H at 2 bohr from a dielectric: finding a lower bound with a short, complete proof

An electron is kept in z > 0 by a hard wall, and is at distance b from a nucleus B of charge 1, fixed on the z axis at z = 2. Its distance from B's mirror image A is a. The medium behind the wall gives each charge an image of −0.2 times that charge. E is the ground-state energy. In atomic units, without the constant Coulomb energy between A and B,
  H = −∇²/2 + V, with V = 1/(5a) − 1/b − 1/(20z).
A large variational calculation gives a computed E, which guides the searches but is not used in the proofs. The task is to prove a lower bound without a basis set, and to find an upper bound.

Use the prolate spheroidal coordinates λ = (a + b)/4 and μ = (a − b)/4, and let p = λ² − μ², so that λ ≥ 1, 0 ≤ μ ≤ 1 and V = −1/(40λμ) − 2λ/(5p) − 3μ/(5p). The lowest state is unique and has no nodes, so it is a function of λ and μ. With Δ = ∇²,
  |∇λ|² = (λ² − 1)/(4p), |∇μ|² = (1 − μ²)/(4p), ∇λ·∇μ = 0, Δλ = λ/(2p), Δμ = −μ/(2p).

The local energy of φ = exp(−S) is
  W = Hφ/φ = V + ΔS/2 − |∇S|²/2.
For any state ψ of this form, integration by parts gives ⟨ψ|H − W|ψ⟩ = ∫|∇ψ − ψ∇φ/φ|²/2 ≥ 0, so E ≥ inf W (Barta's inequality). Here S must be finite inside the region. It may have cusps, but no kink across a surface, which would add a delta function to W. To be checked by hand, the proof must be short, so allow at most 25 terms in the numerator of W minus a constant, as one fraction in λ and μ. Limits are for ε → 0⁺. Proved bounds are rounded outwards, the window comes from the printed bounds, and its percentage is rounded up.

A beam search adds simple terms to S one at a time, within that limit, with constants sized from the variational calculation. At each step it keeps up to three forms of S, judged by their gap to the computed E and the length of the numerator, and in all it tries about 80. The steps below retrace the start of the winning form, and show in hindsight that all but the last fall short of the final bound. Each new term is compared with others that are picked afterwards, from those that do clearly worse, or from the best few of those that are too long for the search.

Start with S = αλ + βμ + γ ln(λμ), for which
  W = −γ(λ² − 1)/(8λ²p) − γ(1 − μ²)/(8μ²p) − 1/(40λμ) + (5α − 8)λ/(20p) − (5β + 12)μ/(20p) − (γ/λ + α)²(λ² − 1)/(8p) − (1 − μ²)(γ/μ + β)²/(8p).
A search over simple configurations finds a few that bound inf W from above.
  At λ = 1, μ = ε (at the wall, between A and B, 2.0 from B), ε²W tends to C₁ = −γ²/8 − γ/8, which must not be negative.
  At λ = 1, μ = 1 − ε (at B), εW tends to C₂ = α/8 − β/8 − 1/2, which must not be negative.
  At λ = 1, μ = 0.5 (between A and B, 1.0 from B), W is W₁ = −β²/8 − βγ/2 − γ²/2 + α/3 − β/6 − γ/2 − 59/60.
  At λ = 1/ε + 1, μ = ε (far away), W tends to W₂ = −α²/8 − γ²/8 − γ/8 − 1/40.
So inf W ≤ 2W₁/5 + 3W₂/5 + 5C₁/4 + 5C₂/4 = −3α²/40 − β²/20 − βγ/5 − 69γ²/160 + 139α/480 − 107β/480 − 69γ/160 − 31/30, which is concave. Whatever the coefficients, that is at most −0.505.

Some candidates for a term δf, with all the coefficients optimized (computed):
  f | terms in the numerator | best δ | inf W
  λμ/(2 + λμ) | 31 | 1.9 | −0.482
  λ² | 13 | no gain (meaning under about 1% of what is left to gain)
  1/(2 + λ − μ) | 50 | −0.75 | −0.485
  ln(1.5 − μ) | 21 | 0.039 | −0.519
  ln(1 + λ) | 16 | 1.2 | −0.479
The winning form has f = ln(1 + λ), for which Δf = 1/(4(λ² − μ²)), so that S = αλ + βμ + γ ln(λμ) + δ ln(1 + λ).
The winning form has two more terms, μ² and 1/λ, which raise inf W to about −0.4506 (computed). But no short proof is found beyond this step, so stop here.
This step's optimum has α ≈ 1.68, β ≈ −1.72, γ ≈ −0.290 and δ ≈ 1.20. To leave room to round the coefficients, aim for E ≥ −0.48. No short proof of that is found, nor of E ≥ −0.49, so settle for E ≥ −0.5. The best bound proved along the way is E ≥ −0.456, with S = 27λ/20 − 29μ/40 − 31 ln(λμ)/40 + 27 ln(1 + λ)/10 − 3μ²/10, but its proof is not short enough to check by hand.

Round the coefficients to fractions one at a time, optimizing the rest again. Repeat with larger denominators, and keep the shortest proof found. With S = 11λ/6 − 5μ/3 − ln(λμ)/3 + ln(1 + λ),
  ∂S/∂λ = −1/(3λ) + 11/6 + 1/(1 + λ) = (−2 + 15λ + 11λ²)/(6λ(1 + λ))
  ∂S/∂μ = −1/(3μ) − 5/3
  ΔS = (−1/(3λ²) + 1/(3μ²) + 11λ/3 + 10μ/3 + 2λ/(1 + λ) + 1/(1 + λ)² − λ²/(1 + λ)²)/(4p)
Multiply W + 0.5 by D = 1440λ²μ²(1 + λ)(λ² − μ²), which is positive, one part at a time:
  D(V + 0.5) = −36λ³μ + 36λμ³ − 36λ⁴μ − 576λ³μ² − 828λ²μ³ + 144λ⁴μ² − 864λ³μ³ − 720λ²μ⁴ + 720λ⁵μ² − 720λ³μ⁴
  DΔS/2 = 60λ² − 60μ² + 60λ³ − 60λμ² + 180λ²μ² + 840λ³μ² + 600λ²μ³ + 660λ⁴μ² + 600λ³μ³
  D|∇S|²/2 = 5μ²(λ − 1)(−2 + 15λ + 11λ²)² + 20λ²(1 + 5μ)²(1 + λ)(1 − μ²)
    = 20λ² − 20μ² + 20λ³ + 200λ²μ + 320λμ² + 200λ³μ − 725λ²μ² − 265λ³μ² − 200λ²μ³ + 1045λ⁴μ² − 200λ³μ³ − 500λ²μ⁴ + 605λ⁵μ² − 500λ³μ⁴
  N = D(W + 0.5) = 40λ² − 40μ² + 40λ³ − 200λ²μ − 380λμ² − 236λ³μ + 905λ²μ² + 36λμ³ − 36λ⁴μ + 529λ³μ² − 28λ²μ³ − 241λ⁴μ² − 64λ³μ³ − 220λ²μ⁴ + 115λ⁵μ² − 220λ³μ⁴
Put λ = 1 + v, with 0 ≤ μ ≤ 1 and v ≥ 0. Then
  N = 80 − 472μ + 200v + 888μ² − 1252μv + 160v² − 56μ³ + 2628μ²v − 1124μv² + 40v³ − 440μ⁴ − 212μ³v + 2196μ²v² − 380μv³ − 1100μ⁴v − 220μ³v² + 715μ²v³ − 36μv⁴ − 880μ⁴v² − 64μ³v³ + 334μ²v⁴ − 220μ⁴v³ + 115μ²v⁵
Rounding each coefficient down gives N ≥ Q, where
  Q = 80 − 472μ + 200v + 888μ² − 1260μv + 160v² − 56μ³ + 2620μ²v − 1130μv² + 40v³ − 440μ⁴ − 212μ³v + 2190μ²v² − 380μv³ − 1100μ⁴v − 220μ³v² + 715μ²v³ − 36μv⁴ − 880μ⁴v² − 64μ³v³ + 334μ²v⁴ − 220μ⁴v³ + 115μ²v⁵
    = (1 − μ²)(2 − 7μ)²(52 + 120v + 120v² + 21v³)/6 + v²(1 − μ)(16 + 5v)(2 − 7μ)² + (1 − 3μ)²(1 − μ)(33 + 100v) + v(1 − 4μv)²(8 + 16v + 5v²) + (1 − μ²)(36 + 4μ + 45μ² + 360μ²v + 129μ²v³)/3 + (1 + μ + 18μv³)(1 − μ³)/3 + 12v + 100μ²v + 6μv² + v³ + 128μ³v + 58μ²v² + 4μ³v² + 3μ²v³/2 + 4μv⁴ + 100μ⁴v² + 83μ³v³ + 78μ²v⁴ + μ⁴v³/2 + 35μ²v⁵
In the final forms, every term is a product of squares and of factors that are nonnegative in the allowed ranges, so W ≥ −0.5 everywhere, and E ≥ −0.5.

For an upper bound, try ψ = P exp(−S), with S = αλ and P equal to (λμ) times a polynomial. With the parameters optimized (computed), a constant polynomial gives −0.4096.
For one more term in it, 10 candidates are tried. The best, and a few of those that do clearly worse, would give:
  λ³: −0.4111
  μ²: −0.4389
  λ²: −0.4102
  μ: −0.4352
Keep μ².

Take S = 13λ/5 and P = λμ(1 + μ²). By the variational principle E ≤ ⟨WP² + |∇P|²/2⟩/⟨P²⟩, where ⟨X⟩ is the mean of X with weight exp(−2S). Here
  W = V + ΔS/2 − |∇S|²/2 = −(5p/(λμ) − 169 − 50λ + 120μ + 169λ²)/(200p)
  P² = λ²μ² + 2λ²μ⁴ + λ²μ⁶
  |∇P|²/2 = (λ² − μ² + 6λ²μ² − 2μ⁴ + 5λ²μ⁴ − μ⁶ − 8λ²μ⁶)/(8p)
The volume element is proportional to λ² − μ², with μ from 0 to 1 and λ from 1 to ∞. Every integrand is then a polynomial times exp(−kλ), and the integrals Aₙ of λⁿ exp(−kλ) obey Aₙ = A₀ + nAₙ₋₁/k.
With the exact means, ⟨P²⟩ ≈ 1.10804 and ⟨WP² + |∇P|²/2⟩ ≈ −0.486088, which proves E ≤ −0.4386.

Together, −0.5 ≤ E ≤ −0.4386, a window of 0.0614. The continuum starts at −0.00125, so the state is bound, and the window is at most 15% of its binding energy.